A one-dimensional cluster A₂B with contact forces

The real line holds two bosons A of mass 4 and one particle B of mass 3. H = Σpᵢ²/2mᵢ + Σgᵢⱼδ(xᵢ − xⱼ) over three pairs (ħ = 1), where g(AA) = −2 and g(AB) = −3. Is A₂B stable, and where is the bottom E of its spectrum?

Decimal bounds, including those on the margin of stability, are rounded outwards (lower ones down, upper ones up). Percentages come from the printed bounds.

A pair of reduced mass μ has the cusp exp(−κ|x|), with κ = −μg: κ(AA) = 2 × 2 = 4 and κ(AB) = 3 × 12/7 = 36/7. So A₂ is bound at −½ × 4 × 2 = −4 and AB is bound at −½ × 36/7 × 3 = −54/7.

Hall–Post: the internal kinetic energy is the sum of the pairs' relative ones with weights (mᵢ + mⱼ)/11, and each weight divides that pair's energy. That gives E ≥ −4/(8/11) − 2 × (54/7)/(7/11) = −2915/98 ≥ −29.7449.

Barta: E is at least the least Hψ/ψ of any positive ψ. The product ψ of the three cusps cancels every δ, and decays in each gap at the rate a = Σκ of the pairs spanning it. With vᵢ = −∂ᵢ ln ψ/mᵢ, the two orderings up to reflection have
ordering | a | v | Hψ/ψ = −Σ½mv² | probability
AAB | 64/7, 72/7 | −16/7, −2/7, 24/7 | −512/49 − 8/49 − 864/49 = −1384/49 | 16/25
ABA | 64/7, 64/7 | −16/7, 0, 16/7 | −512/49 − 512/49 = −1024/49 | 9/25
The least value, in AAB, proves E ≥ −1384/49 ≥ −28.2449. The probabilities go as 1/Πa, halved for ABA with no separate mirror image, and averaging gives E ≤ −128/5 = −25.6000.

The v need not be a gradient. Squaring ∂ᵢ + mᵢvᵢ proves E ≥ −max Σ½mv² whenever the separation speeds of two neighbours, before and after their exchange, add up to at least −2g: 4 for AA and 6 for AB. The optimum rounds to this, with v reversed and negated in mirror images.
ordering | v | Σ½mv²
AAB | −2.22, −0.22, 3.24 | 25.7
ABA | −2.54, 0, 2.54 | 25.8064
In AAB, for instance, AA has 2 × 2 = 4 and AB has 3.46 + 2.54 = 6 with ABA. Hence E ≥ −25.8064.

For an upper bound, let the rate in a gap depend freely on the two groups that it separates: a = 9.4 for A–AB and 10 for B–A₂.
ordering | probability | v | Σ½mv² | contacts Σga
AAB | 0.6528 | −2.35, −0.15, 10/3 | 27.76 | −18.8 − 30 = −48.8
ABA | 0.3472 | −2.35, 0, 2.35 | 22.09 | −28.2 − 28.2 = −56.4
The unrounded entries give E ≤ −25.6498, and sums of 3, 8 and 24 such functions, with identical particles told apart and then symmetrized, give −25.6706, −25.6780 and −25.6792 (0.62 s).

Against E ≤ −25.6792, relative gaps are 16% for Hall–Post, 10% for Barta and 0.22% for the unrounded v, whose bound is −25.7345 (6 ms). Uncertified, the optimum's multipliers (and the trial state) give probability 0.676 (0.661) to AAB and 0.324 (0.339) to ABA, while ⟨δ⟩ is 5.99 (6.09) for AA and 6.58 (6.53) for AB.

Thresholds are −54/7 for A + AB and −4 for B + A₂. So A₂B is stable, by at least 17.9649 and at most 18.0203, against A + AB.